Be³⁺ beside a point charge of −3 at a separation of 0.6: a lower bound from the local energy, built term by term

An electron moves around two fixed point charges on the z axis: A, of charge 4, at z = −0.3, and B, of charge −3, at z = 0.3. Its distances are a from A and b from B. E is the ground-state energy. In atomic units, without the constant Coulomb energy between A and B,
  H = −∇²/2 + V, with V = 3/b − 4/a.
A large variational calculation gives E ≈ −3.49067 (computed), and the continuum starts at 0. The task is to prove a lower bound without a basis set.

Use the prolate spheroidal coordinates λ = 5(a + b)/3 and μ = 5(a − b)/3, and let p = λ² − μ², so that λ ≥ 1, −1 ≤ μ ≤ 1 and V = 70μ/(3p) − 10λ/(3p). The lowest state is unique and has no nodes, so it is a function of λ and μ. With Δ = ∇²,
  |∇λ|² = 100(λ² − 1)/(9p), |∇μ|² = 100(1 − μ²)/(9p), ∇λ·∇μ = 0, Δλ = 200λ/(9p), Δμ = −200μ/(9p).

The local energy of φ = exp(−S) is
  W = Hφ/φ = V + ΔS/2 − |∇S|²/2.
For any state ψ of this form, integration by parts gives ⟨ψ|H − W|ψ⟩ = ∫|∇ψ − ψ∇φ/φ|²/2 ≥ 0, so E ≥ inf W (Barta's inequality). Here S must be finite inside the region. It may have cusps, but no kink across a surface, which would add a delta function to W. W is concave in the coefficients of S, so optimizing them is a convex problem with one constraint for each configuration, and only a few constraints are active. Adding a multiple of f to S changes W at the rate Δf/2 − ∇S·∇f. It can raise the best bound by at most its coefficient times the sum of these rates, weighted by the active constraints' Lagrange multipliers. Limits are for ε → 0⁺. Where W diverges, the constraint is that its leading coefficient is not negative, and the rates are those of that coefficient. The rates use the printed coefficients. Multipliers and optimized values are only computed. The multipliers add up to 1, apart from those where W diverges, and negligible ones are left out. “Proved” means that W ≥ the bound, with its denominators cleared, was verified rigorously for all configurations by Bernstein subdivision. Proved bounds are rounded down, and the gaps and their percentages come from the bounds and E as printed.

Start with S = αλ + βμ, for which
  W = −50α²(λ² − 1)/(9p) − 50β²(1 − μ²)/(9p) + 10(10α − 3)λ/(9p) + 10(21 − 10β)μ/(9p).
With β = 1.4 and α = 1.03, E ≥ −5.9 is proved, which leaves a gap of 2.4 to the computed E.
At the optimum, the active constraints are:
  (1) λ = 1/ε + 1, μ = 0 (far away, in the midplane): W → −50α²/9, multiplier 0.66
  (2) λ = 1, μ = −0.71 (between A and B, 0.087 from A): multiplier 0.34
Constraint (1) lies on λ = 1/ε + 1, where
  W → −50α²/9.

Each new term comes from a scan of simple ones, with constants sized from the variational wave function. Every candidate in turn is added, with all the coefficients roughly optimized, and one is picked by how much of the gap it closes, with a penalty for a long Δf. The other candidates shown are sampled afterwards, favouring those that gain, but leaving out any that beat it or nearly tie. Pairs of the candidates shown are tried too, though some may be skipped. A pair is kept only if it looks clearly better than those tried that include the term picked and have no tiny coefficient. The search also tries dropping a term that it added earlier, or changing any constant in it. These tries are reported only when they are adopted.

Round 1. About 50 candidates are tried for a term γf, including these:
  f = λμ², Δf = 200(λ − 2λμ²)/(9p).
  f = μ²/(5 + λ), Δf = (200(1 − 3μ²)/(5 + λ) − 200λμ²/(5 + λ)² + 200μ²(λ² − 1)/(5 + λ)³)/(9p).
  f = ln(λ² + μ²), Δf = 200(2 + λ² + μ²)/(9(λ² + μ²)²).
  f = ln(2 + λ), Δf = (200λ/(2 + λ) − 100(λ² − 1)/(2 + λ)²)/(9p).
  f = μ²/(0.5 + μ²), Δf = 400(1 − 9μ² + 2μ⁴)/(9(1 + 2μ²)³(λ² − μ²)).
  f = ln(0.5 + λ), Δf = (200λ/(0.5 + λ) − 100(λ² − 1)/(0.5 + λ)²)/(9p).
  f = ln(1 + λ − μ), Δf = (200(λ + μ)/(1 + λ − μ) + 100(μ² − λ²)/(1 + λ − μ)²)/(9p).
With all the coefficients optimized again:
  f | rates at (1), (2) | weighted sum | best γ | bound
  λμ² | 0, 22 | 7.5 | no gain (meaning under about 1% of what is left to gain)
  μ²/(5 + λ) | 0, 1.5 | 0.51 | 0.48 | −5.59
  ln(λ² + μ²) | 0, 32 | 11 | 0.18 | −4.15
  ln(2 + λ) | 0, 7.5 | 2.6 | 1.1 | −3.85
  μ²/(0.5 + μ²) | 0, −5.8 | −2.0 | −0.078 | −5.68
  ln(0.5 + λ) | 0, 15 | 5.1 | 0.44 | −3.92
  ln(1 + λ − μ) | 0, 7.4 | 2.5 | 0.91 | −4.14
Keep ln(2 + λ), so that S = αλ + βμ + γ ln(2 + λ).
With γ = 1.1, β = 1.34 and α = 0.75, E ≥ −3.86 is proved, which leaves a gap of 0.37.
At the optimum, the active constraints are:
  (1) λ = 2.02, μ = −0.7 (0.40 from A): multiplier 0.86
  (2) λ = 1, μ = −0.69 (between A and B, 0.093 from A): multiplier 0.14
Constraint (2) lies on λ = 1, where
  W = −50β²/9 + 10(30α + 10γ − 9)/(27(1 − μ²)) + 10(21 − 10β)μ/(9(1 − μ²)).

Round 2. About 45 candidates are tried for a term δf, including these:
  f = 1/λ², Δf = 200(1/λ² − 3/λ⁴)/(9p).
  f = 1/(2 + μ), Δf = (200μ/(2 + μ)² + 200(1 − μ²)/(2 + μ)³)/(9p).
  f = μ², Δf = 200(1 − 3μ²)/(9p).
  f = 1/(3 − μ), Δf = (200(1 − μ²)/(3 − μ)³ − 200μ/(3 − μ)²)/(9p).
  f = ln(2 + λ²), Δf = (200(3λ² − 1)/(2 + λ²) + 400(λ² − λ⁴)/(2 + λ²)²)/(9p).
  f = μ²/(5 + λ).
  f = ln(3 − μ), Δf = (200μ/(3 − μ) − 100(1 − μ²)/(3 − μ)²)/(9p).
With all the coefficients optimized again:
  f | rates at (1), (2) | weighted sum | best δ | bound
  1/λ² | 2.6, −42 | −3.6 | −0.0064 | −3.83
  1/(2 + μ) | 0.69, 5.1 | 1.3 | 0.14 | −3.71
  μ² | 1.5, 11 | 2.8 | 0.098 | −3.59
  1/(3 − μ) | 0.035, 0.20 | 0.058 | 5.8 | −3.52
  ln(2 + λ²) | −2.9, 14 | −0.53 | −0.051 | −3.82
  μ²/(5 + λ) | 0.26, 1.6 | 0.45 | 0.48 | −3.67
  ln(3 − μ) | −0.072, −0.34 | −0.11 | −3.0 | −3.55
Keep 1/(3 − μ), so that S = αλ + βμ + γ ln(2 + λ) + δ/(3 − μ).
With δ = 5.82, γ = 1.04, β = 0.9669 and α = 0.723, E ≥ −3.522 is proved, which leaves a gap of 0.031.
At the optimum, the active constraints are:
  (1) λ = 2.06, μ = −0.12 (0.58 from A): multiplier 0.4995
  (2) λ = 2.07, μ = −0.85 (0.37 from A): multiplier 0.42
  (3) λ = 1, μ = −0.84 (between A and B, 0.048 from A): multiplier 0.08
  (4) λ = 1, μ = 0 (between A and B, in the midplane): multiplier 0.0005

Round 3. About 40 candidates are tried for a term ηf, including these:
  f = 1/λ².
  f = ln(2 + λ²).
  f = μ⁴/λ², Δf = 200(2μ²/λ² − μ⁴/λ⁴ − 3μ⁴/λ²)/(3p).
  f = μ⁴, Δf = 400(3μ² − 5μ⁴)/(9p).
With all the coefficients optimized again:
  f | rates at (1), (2), (3), (4) | weighted sum | best η | bound
  1/λ² | 2.1, 2.5, −75, −22 | −3.9 | −0.0068 | −3.5034
  ln(2 + λ²) | −2.4, −2.9, 25, 7.4 | −0.41 | −0.050 | −3.4982
  μ⁴/λ² | 0.059, 1.3, −30, 0 | −1.8 | no gain
  μ⁴ | 0.25, 0.13, 7.7, 0 | 0.80 | no gain
Keep ln(2 + λ²), so that S = αλ + βμ + γ ln(2 + λ) + δ/(3 − μ) + η ln(2 + λ²).
With η = −0.05, δ = 5.83, γ = 1.044, β = 0.9653 and α = 0.756, E ≥ −3.4985 is proved, which leaves a gap of 0.0078.
At the optimum, the active constraints are:
  (1) λ = 2.53, μ = −0.84 (0.51 from A): multiplier 0.588
  (2) λ = 1.24, μ = −0.84 (0.12 from A): multiplier 0.23
  (3) λ = 1.24, μ = −0.12 (0.34 from A): multiplier 0.18
  (4) λ = 2.5, μ = −0.1 (0.72 from A): multiplier 0.002

Round 4. About 35 candidates are tried for a term ζf, including these:
  f = 1/(1.5 − μ), Δf = (200(1 − μ²)/(1.5 − μ)³ − 200μ/(1.5 − μ)²)/(9p).
  f = 1/λ².
  f = μ⁴.
  f = μ²/(0.5 + λ), Δf = (200(1 − 3μ²)/(0.5 + λ) − 200λμ²/(0.5 + λ)² + 200μ²(λ² − 1)/(0.5 + λ)³)/(9p).
  f = ln(1.5 − μ), Δf = (200μ/(1.5 − μ) − 100(1 − μ²)/(1.5 − μ)²)/(9p).
The rates are left out, because not all their weighted sums are reliable.
With all the coefficients optimized again:
  f | best ζ | bound
  1/(1.5 − μ) | 0.093 | −3.4964
  1/λ² | 0.00081 | −3.4979
  μ⁴ | no gain
  μ²/(0.5 + λ) | no gain
  ln(1.5 − μ) | −0.43 | −3.4959
Keep ln(1.5 − μ), so that S = αλ + βμ + γ ln(2 + λ) + δ/(3 − μ) + η ln(2 + λ²) + ζ ln(1.5 − μ).
With ζ = −0.4, η = −0.05, δ = 3.77, γ = 1.043, β = 0.935 and α = 0.756, E ≥ −3.4961 is proved, which leaves a gap of 0.0054.

In all, S = 0.756λ + 0.935μ + 1.043 ln(2 + λ) + 3.77/(3 − μ) − 0.05 ln(2 + λ²) − 0.4 ln(1.5 − μ)
gives E ≥ −3.4961. The gap is 0.23% of the first one, and 0.16% of the binding energy. Optimized, all the terms give −3.4959, and leaving out one that was added earlier would give:
  without ln(2 + λ): −3.95
  without 1/(3 − μ): −3.540
  without ln(2 + λ²): −3.518